# Completing a square for each off-diagonal term: one C–C π bond and one C–N π bond of 2-azabutadiene

2-azabutadiene (C₃H₅N, SMILES C=CN=C, with its heavy atoms numbered from the left). Bond lengths in Å: C1–C2 1.33; N–C4 1.25. We keep 4 electrons in 4 localized RHF/6-31G orbitals, and freeze the other 26. Filled in the mean field: 1 = π(N–C4), 2 = π(C1–C2). Empty: 3 = π*(N–C4), 4 = π*(C1–C2). Only the repulsion integrals that round to at least 40 millihartree in size are kept, and the mean field of the others is included in h.

H = Σ h_pq E_pq + ½ Σ (pq|rs) (E_pq E_rs − δ_qr E_ps), where E_pq = a†_p↑ a_q↑ + a†_p↓ a_q↓. It is defined by these rounded integrals, in units of 5 millihartree, with h_pq = h_qp and (pq|rs) = (qp|rs) = (rs|pq). Any others are zero.
h11 = −285, h22 = −261, h33 = −214, h44 = −204, h12 = −9, h13 = −9, h24 = 16, h34 = 11
(11|11) = 98, (11|22) = 47, (11|33) = 100, (11|44) = 51, (22|22) = 89, (22|33) = 46, (22|44) = 91, (33|33) = 107, (33|44) = 50, (44|44) = 98
(13|13) = 31, (24|24) = 27
(11|13) = 9, (11|24) = −8, (33|24) = −8, (44|13) = 9

Proved bounds are rounded outwards, the gaps between them come from the printed numbers, and a number after “at most” is rounded up. Means, estimates and other approximate numbers below are rounded one at a time, so a list of them can miss its exact total in the last digit, and one that shows as zero may just be small. The bounds and gains that are used to compare choices come from unrounded coefficients, so a proof with rounded ones can differ from them. Choices that are combined are tuned again together, so their gains do not simply add.

The aim is to bound the lowest energy E with two up and two down electrons from below, by using the Cauchy–Schwarz inequality to trade every term that moves electrons for terms that only count them.

## A trial state

H is small enough to diagonalize numerically, so we use the ground state and its energy to choose a short trial state, allowing up to nine configurations and 30 determinants in all. For an upper bound, mix these configurations, where |↑0↓2⟩ means a†_1↑ a†_3↓ a†_4↑ a†_4↓ acting on the vacuum, and so on:
φ1 = |2200⟩
φ2 = |0220⟩
φ3 = |2002⟩
φ4 = |0022⟩
φ5 = |↑0↓2⟩ − |↓0↑2⟩
φ6 = |↑2↓0⟩ − |↓2↑0⟩
φ7 = |02↑↓⟩ − |02↓↑⟩
φ8 = |20↑↓⟩ − |20↓↑⟩
φ9 = |↑↓20⟩ − |↓↑20⟩
The determinant |2200⟩ has the energy −2·285 − 2·261 + 98 + 89 + 4·47 = −717. By the Slater–Condon rules, the lower triangle of ⟨φi|H + 717|φj⟩ is
φ1: 0
φ2: 31, 147
φ3: 27, 0, 139
φ4: 0, 27, 31, 286
φ5: 0, 0, 36, 18, 482
φ6: 0, −18, 0, 0, 54, 204
φ7: 0, 22, 0, 0, 0, 0, 326
φ8: 0, 0, 22, 0, 0, 0, 0, 296
φ9: 0, −18, 0, 0, 0, 0, 0, 0, 316
Take ψ = 100 φ1 − 21 φ2 − 19 φ3 + 4 φ4 + φ5 − 2 φ6 + φ7 + φ8 − φ9. Then ⟨ψ|H + 717|ψ⟩ = −125698 and ⟨ψ|ψ⟩ = 10834, so E ≤ −717 − 125698/10834 ≤ −728.60.

## The terms to pay for

Write a1 = a_1↑ and b1 = a_1↓, x1 = a1†a1 and y1 = b1†b1 for their occupations, x1′ = 1 − x1, and so on. Let D be the part of H that is diagonal in these occupations. The ground state can be taken even or odd under reversing all spins. Then a term and its mirror image have the same mean, so we add their coefficients, and we average over each determinant and its mirror image. Measured from −717, D has the values
|2200⟩ 0, |2↑0↓⟩ 67, |↑2↓0⟩ 71, |2↑↓0⟩ 79, |↑↓↑↓⟩ 80, |↑20↓⟩ 95, |↑↓↓↑⟩ 138, |↑↑↓↓⟩ 138, |2002⟩ 139, |0220⟩ 147, |20↑↓⟩ 148, |↑↓20⟩ 158, |02↑↓⟩ 163, |↑↓02⟩ 165, |↑0↓2⟩ 210, |0↑2↓⟩ 214, |↑02↓⟩ 227, |0↑↓2⟩ 233, |2020⟩ 262, |0202⟩ 284, |0022⟩ 286

The amplitude of a single hop can depend on the other occupations. Wherever the hop can act, we can rewrite it by using x + x′ = 1 and the fixed numbers of electrons: the x add up to 2 and the y add up to 2. We choose the form whose pieces will be cheapest, which usually means factors that are rarely 1 in ψ:
a2†a1: −18 becomes −18 x3′ − 18 x3
a3†a1: −18 + 18 y1 + 18 x4 + 18 y4 becomes −18 y1′ + 18 x2′ + 18 y4
a4†a2: 32 − 16 x1 − 16 y1 − 16 x3 − 16 y3 becomes −16 y2′ + 16 y4
a4†a3: 22 becomes 22 x1′ + 22 x1

The rest of H is then Σ t (X + X†), with these terms.

| term | X | t | 2t ⟨X⟩ in ψ |
| --- | --- | --- | --- |
| 1 | a1†b3†b1a3 | 31 | 0.03 |
| 2 | a2†b4†b2a4 | 27 | 0.00 |
| 3 | a3†b3†b1a1 | 31 | −12.45 |
| 4 | a4†b4†b2a2 | 27 | −9.91 |
| 5 | x3a2†a1 | −18 | −0.07 |
| 6 | x3′a2†a1 | −18 | 0.00 |
| 7 | y1′a3†a1 | −18 | −0.15 |
| 8 | x2′a3†a1 | 18 | −0.05 |
| 9 | y4a3†a1 | 18 | −0.05 |
| 10 | y2′a4†a2 | −16 | 0.00 |
| 11 | y4a4†a2 | 16 | 0.00 |
| 12 | x1a4†a3 | 22 | −0.08 |
| 13 | x1′a4†a3 | 22 | −0.09 |

## Choosing how to factor each term

If X = ±A†B, and α and β are positive with αβ ≥ t², then
α A†A + β B†B + t (X + X†) = (αA ± tB)†(αA ± tB)/α + (β − t²/α) B†B ≥ 0.
So the term can be traded for −α A†A − β B†B, which is diagonal. In a state where these two have the means p and q, the best ratio is α/β = q/p, and the trade costs 2|t| √(pq). We want the factoring with the smallest pq, among those with at most two fermion operators in each factor. To estimate p and q, use ψ, adding 0.001 to the probability of every determinant, without normalizing again, so that none is free.

Term 1, a1†b3†b1a3:
(b3a1)†(b1a3): ⟨x1y3⟩ ≈ 0.0096 and ⟨x3y1⟩ ≈ 0.0096, which costs about 0.60
−(b1†a1)†(b3†a3): ⟨x1y1′⟩ ≈ 0.0096 and ⟨x3y3′⟩ ≈ 0.0096, which costs about 0.60
(a3†a1)†(b3†b1): ⟨x1x3′⟩ ≈ 0.9689 and ⟨y1y3′⟩ ≈ 0.9689, which costs about 60.07
(b1†b3)†(a1†a3): ⟨y1′y3⟩ ≈ 0.0548 and ⟨x1′x3⟩ ≈ 0.0548, which costs about 3.40
−(a3†b3)†(a1†b1): ⟨x3′y3⟩ ≈ 0.0096 and ⟨x1′y1⟩ ≈ 0.0096, which costs about 0.60
(a3†b1†)†(a1†b3†): ⟨x3′y1′⟩ ≈ 0.00955 and ⟨x1′y3′⟩ ≈ 0.00955, which costs about 0.59
Take (a3†b1†)†(a1†b3†).

Term 3, a3†b3†b1a1:
(b3a3)†(b1a1): ⟨x3y3⟩ ≈ 0.0514 and ⟨x1y1⟩ ≈ 0.9655, which costs about 13.81
−(b1†a3)†(b3†a1): ⟨x3y1′⟩ ≈ 0.0514 and ⟨x1y3′⟩ ≈ 0.9654, which costs about 13.81
(a1†a3)†(b3†b1): ⟨x1′x3⟩ ≈ 0.0548 and ⟨y1y3′⟩ ≈ 0.9689, which costs about 14.29
(b1†b3)†(a3†a1): ⟨y1′y3⟩ ≈ 0.0548 and ⟨x1x3′⟩ ≈ 0.9689, which costs about 14.29
−(a1†b3)†(a3†b1): ⟨x1′y3⟩ ≈ 0.0514 and ⟨x3′y1⟩ ≈ 0.9654, which costs about 13.81
(a1†b1†)†(a3†b3†): ⟨x1′y1′⟩ ≈ 0.0514 and ⟨x3′y3′⟩ ≈ 0.9653, which costs about 13.81
Take (a1†b1†)†(a3†b3†).

Term 4, a4†b4†b2a2:
(b4a4)†(b2a2): ⟨x4y4⟩ ≈ 0.04398 and ⟨x2y2⟩ ≈ 0.97365, which costs about 11.17
−(b2†a4)†(b4†a2): ⟨x4y2′⟩ ≈ 0.0441 and ⟨x2y4′⟩ ≈ 0.9736, which costs about 11.19
(a2†a4)†(b4†b2): ⟨x2′x4⟩ ≈ 0.0471 and ⟨y2y4′⟩ ≈ 0.9766, which costs about 11.58
(b2†b4)†(a4†a2): ⟨y2′y4⟩ ≈ 0.0471 and ⟨x2x4′⟩ ≈ 0.9766, which costs about 11.58
−(a2†b4)†(a4†b2): ⟨x2′y4⟩ ≈ 0.0441 and ⟨x4′y2⟩ ≈ 0.9736, which costs about 11.19
(a2†b2†)†(a4†b4†): ⟨x2′y2′⟩ ≈ 0.0442 and ⟨x4′y4′⟩ ≈ 0.9736, which costs about 11.20
Take (b4a4)†(b2a2).

Term 7, y1′a3†a1:
(b1†a3)†(b1†a1): ⟨x3y1′⟩ ≈ 0.0514 and ⟨x1y1′⟩ ≈ 0.0096, which costs about 0.80
−(a1†b1†)†(a3†b1†): ⟨x1′y1′⟩ ≈ 0.0514 and ⟨x3′y1′⟩ ≈ 0.0096, which costs about 0.80
(y1′)†(a3†a1): ⟨y1′⟩ ≈ 0.061 and ⟨x1x3′⟩ ≈ 0.969, which costs about 8.75
(a1†a3)†(y1′): ⟨x1′x3⟩ ≈ 0.0548 and ⟨y1′⟩ ≈ 0.0609, which costs about 2.08
Take (b1†a3)†(b1†a1).

Term 13, x1′a4†a3:
(a1†a4)†(a1†a3): ⟨x1′x4⟩ ≈ 0.01366 and ⟨x1′x3⟩ ≈ 0.05483, which costs about 1.20
−(a1†a3†)†(a1†a4†): ⟨x1′x3′⟩ ≈ 0.0061 and ⟨x1′x4′⟩ ≈ 0.0473, which costs about 0.75
(x1′)†(a4†a3): ⟨x1′⟩ ≈ 0.0609 and ⟨x3x4′⟩ ≈ 0.0534, which costs about 2.51
(a3†a4)†(x1′): ⟨x3′x4⟩ ≈ 0.0456 and ⟨x1′⟩ ≈ 0.0609, which costs about 2.32
Take −(a1†a3†)†(a1†a4†).

## Balancing the squares

Factor the other terms by the same rule. The bound will be the lowest value of what is left of D, so no determinant may be lowered too far. Each proof is tuned with a small margin for rounding and a slight preference for small α and β, which can lower its bound a little. With the ratios that suit ψ, |0202⟩ would be left at about −300.8. Shifting the ratios numerically, to make the lowest value as high as possible, gives these.

| term | t | X | α A†A | β B†B | slack in ψ |
| --- | --- | --- | --- | --- | --- |
| 1 | 31 | (a3†b1†)†(a1†b3†) | 31 x3′y1′ | 31 x1′y3′ | 0.06 |
| 2 | 27 | (b4a2)†(b2a4) | 27 x2y4 | 27 x4y2 | 0.00 |
| 3 | 31 | (a1†b1†)†(a3†b3†) | 49.4 x1′y1′ | 19.46 x3′y3′ | 8.25 |
| 4 | 27 | (b4a4)†(b2a2) | 30.3 x4y4 | 24.06 x2y2 | 14.36 |
| 5 | −18 | (a3a2)†(a3a1) | 6.16 x2x3 | 52.6 x1x3 | 0.19 |
| 6 | −18 | −(a1†a3†)†(a2†a3†) | 10.77 x1′x3′ | 30.1 x2′x3′ | 1.01 |
| 7 | −18 | (b1†a3)†(b1†a1) | 26.9 x3y1′ | 12.05 x1y1′ | 0.99 |
| 8 | 18 | (a1†a2†)†(a2†a3†) | 95.2 x1′x2′ | 3.41 x2′x3′ | 0.21 |
| 9 | 18 | −(a1†b4)†(a3†b4) | 19.7 x1′y4 | 16.45 x3′y4 | 0.53 |
| 10 | −16 | (b2†a4)†(b2†a2) | 16 x4y2′ | 16 x2y2′ | 0.56 |
| 11 | 16 | (b4a4)†(b4a2) | 14.47 x4y4 | 17.7 x2y4 | 0.51 |
| 12 | 22 | (a4a1)†(a3a1) | 4.7 x1x4 | 103 x1x3 | 0.10 |
| 13 | 22 | −(a1†a3†)†(a1†a4†) | 8.18 x1′x3′ | 59.2 x1′x4′ | 2.36 |

What is left of D is
|2200⟩ −43.52, |2↑0↓⟩ −23.64, |↑2↓0⟩ −22.765, |2↑↓0⟩ −6.8, |↑↓↑↓⟩ −42.75, |↑20↓⟩ −39.095, |↑↓↓↑⟩ −4.51, |↑↑↓↓⟩ 1.3, |2002⟩ 4.11, |0220⟩ −18.72, |20↑↓⟩ 43.095, |↑↓20⟩ 20.045, |02↑↓⟩ −42.765, |↑↓02⟩ −42.985, |↑0↓2⟩ 27.425, |0↑2↓⟩ 3.72, |↑02↓⟩ 74.125, |0↑↓2⟩ −42.47, |2020⟩ 106.4, |0202⟩ −42.49, |0022⟩ 34.03
Its lowest value gives E ≥ −717 − 43.52 = −760.52. That is at most 31.92 below the upper bound. The slacks in the table account for 29.13, and determinants that are left above the lowest for 2.77. Rounding accounts for the remaining 0.02.

## Looking for better squares

No ratios can do much better with these squares, because they can't rule out a mixture of determinants with about these probabilities, each including its mirror image, in which the terms lower the energy by as much as the squares allow:
|2200⟩ 0.349, |↑↓↑↓⟩ 0.014, |02↑↓⟩ 0.119, |↑↓02⟩ 0.307, |0↑↓2⟩ 0.011, |0202⟩ 0.200
These are rounded, and any under 0.000001 are left out, so they may not add up to exactly 1.

A new square can help only if it rules that mixture out.
- Another factoring can help only if its pq is smaller for the mixture.
- Putting 1 = a†a + aa† between A† and B, for any spin orbital, gives factors with one more fermion operator, which lower fewer determinants.
- A square of two products lets its term lower the energy, whatever its sign in ψ. If the term doesn't really lower the energy, add a third product that cancels the other two on ψ. Its cross terms change other terms' coefficients.

For each term, we scan all the other factorings, and all the ways to insert 1 just once in its present factoring, to find which cost least for the mixture. We also scan the terms' factors for a third product that cancels well. The candidates are the most promising few of each kind, judged by their costs and by the terms' signs in ψ.

With the best unrounded ratios, the squares so far give about −760.02. Here are the candidates that the scan picks, with costs from the unrounded probabilities, and each with the rise from that when all the ratios are balanced again (computed, not proved).
1. Insert x3 + x3′ in term 1, for (x3′b1†)†(a1†b3†a3). Its cost for the mixture goes from 25.93 to 10.22. Rise: 7.71.
2. Square a3†b1† + a1†b3† + 0.2 a1†b1† for term 1. That term's full cost for the mixture is 25.93, and it contributes 0.03 in ψ. Rise: 1.73.
3. Factor some of term 3 as (b3a3)†(b1a1). Its cost for the mixture goes from 32.94 to 0.00. Rise: 12.51.
4. Insert x3 + x3′ in term 3, for (a1†b1†a3)†(x3′b3†). Its cost for the mixture goes from 32.94 to 14.62. Rise: 8.26.
5. Factor some of term 4 as (a2†b2†)†(a4†b4†). Its cost for the mixture goes from 31.76 to 0.00. Rise: 19.51.
6. Insert x2 + x2′ in term 4, for −(a2†b4a4)†(x2b2). Its cost for the mixture goes from 31.76 to 17.60. Rise: 8.95.
We add them in turn, largest rise first, and keep up to four that each gain more than 0.03 plus 6% of the gap to the upper bound, both alone and on top of those already kept. If together they close less than 15% of that gap, we keep none.
Take candidates 3 and 5, for a bound of about −734.19.

What can't be ruled out now is a mixture of determinants with about these probabilities, each including its mirror image, in which the terms lower the energy by as much as the squares allow:
|2200⟩ 0.771, |2↑0↓⟩ 0.0077, |↑↓↑↓⟩ 0.033, |↑20↓⟩ 0.046, |2002⟩ 0.065, |0220⟩ 0.043, |↑↓20⟩ 0.0020, |↑↓02⟩ 0.0076, |0↑2↓⟩ 0.0086, |↑02↓⟩ 0.0022, |0022⟩ 0.013
These are rounded, and any under 0.000001 are left out, so they may not add up to exactly 1.

With the best unrounded ratios, the squares so far give about −734.19. Here are the candidates that the scan picks, with costs from the unrounded probabilities, and each with the rise from that when all the ratios are balanced again (computed, not proved).
1. Factor some of term 1 as (b3a1)†(b1a3). Its cost for the mixture goes from 1.66 to 0.13. Rise: 0.33.
2. Insert x3 + x3′ in term 1, for (x3′b1†)†(a1†b3†a3). Its cost for the mixture goes from 1.66 to 0.00. Rise: 0.33.
3. Square a3†b1† + a1†b3† + 0.2 a1†b1† for term 1. That term's full cost for the mixture is 1.66, and it contributes 0.03 in ψ. Rise: 1.18.
4. Factor some of term 2 as (a4†b2†)†(a2†b4†). Its cost for the mixture goes from 1.89 to 0.55. Rise: 0.33.
5. Insert y3 + y3′ in term 8, for (a1†a2†b3)†(a2†a3†b3) + (a1†a2†b3†)†(a2†a3†b3†). Its cost for the mixture goes from 1.32 to 0.00. Rise: 0.42.
6. Insert y1 + y1′ in term 13, for −(a1†a3†b1)†(a1†a4†b1) − (a1†a3†b1†)†(a1†a4†b1†). Its cost for the mixture goes from 2.02 to 0.29. Rise: 0.54.
Take candidates 3 and 5, for a bound of about −732.43. The other large rises overlap with these.

We allow only two rounds, so we stop here.

## The improved proof

With |A|² = A†A, subtract
31|a3†b1† + a1†b3† + 0.2 a1†b1†|², which takes 31 x3′y1′ + 31 x1′y3′ + 1.24 x1′y1′ from D
That leaves t = 0 for term 1 and t = −5.6 for term 7.

| term | t | X | α A†A | β B†B | slack in ψ |
| --- | --- | --- | --- | --- | --- |
| 2 | 27 | (b4a2)†(b2a4) | 27 x2y4 | 27 x4y2 | 0.00 |
| 3 | 8.3 | (a1†b1†)†(a3†b3†) | 33.6 x1′y1′ | 2.06 x3′y3′ | 0.06 |
| 3 | 22.7 | (b3a3)†(b1a1) | 89.6 x3y3 | 5.76 x1y1 | 0.19 |
| 4 | 0.4 | (b4a4)†(b2a2) | 1.4 x4y4 | 0.12 x2y2 | 0.02 |
| 4 | 26.6 | (a2†b2†)†(a4†b4†) | 93.1 x2′y2′ | 7.6 x4′y4′ | 0.84 |
| 5 | −18 | (a3a2)†(a3a1) | 9.68 x2x3 | 33.5 x1x3 | 0.34 |
| 6 | −18 | −(a1†a3†)†(a2†a3†) | 27.6 x1′x3′ | 11.74 x2′x3′ | 0.40 |
| 7 | −5.6 | (b1†a3)†(b1†a1) | 3.88 x3y1′ | 8.09 x1y1′ | 0.12 |
| 8 | 18 | (a1†a2†b3)†(a2†a3†b3) | 18 x1′x2′y3 | 18 x2′x3′y3 | 0.04 |
| 8 | 18 | (a1†a2†b3†)†(a2†a3†b3†) | 65.8 x1′x2′y3′ | 4.93 x2′x3′y3′ | 0.11 |
| 9 | 18 | −(a1†b4)†(a3†b4) | 42.6 x1′y4 | 7.61 x3′y4 | 0.28 |
| 10 | −16 | (b2†a4)†(b2†a2) | 7.74 x4y2′ | 33.1 x2y2′ | 0.27 |
| 11 | 16 | (b4a4)†(b4a2) | 9.42 x4y4 | 27.2 x2y4 | 0.33 |
| 12 | 22 | (a4a1)†(a3a1) | 10.32 x1x4 | 46.9 x1x3 | 0.28 |
| 13 | 22 | −(a1†a3†)†(a1†a4†) | 29.5 x1′x3′ | 16.41 x1′x4′ | 0.59 |

What is left of D is
|2200⟩ −15.54, |2↑0↓⟩ −15.27, |↑2↓0⟩ 15.19, |2↑↓0⟩ 8.89, |↑↓↑↓⟩ −15.155, |↑20↓⟩ −15.18, |↑↓↓↑⟩ −8.57, |↑↑↓↓⟩ 9.1, |2002⟩ −15.08, |0220⟩ −15.13, |20↑↓⟩ −14.96, |↑↓20⟩ −14.98, |02↑↓⟩ −8.395, |↑↓02⟩ −14.9, |↑0↓2⟩ −14.74, |0↑2↓⟩ −14.815, |↑02↓⟩ −14.755, |0↑↓2⟩ −14.475, |2020⟩ −14.46, |0202⟩ −14.35, |0022⟩ −14.58
Its lowest value gives E ≥ −717 − 15.54 = −732.54. That is at most 3.94 below the upper bound. The slacks in the table account for 3.87, the squares of three products for 0.01, and determinants that are left above the lowest for 0.06.

## Result

So −732.54 ≤ E ≤ −728.60 is proved for this Hamiltonian. The window is 3.94 wide (about 20 millihartree), against the 11.6 by which the upper bound lies below the lowest determinant. Diagonalizing in floating point gives E ≈ −728.66, which isn't part of the proof.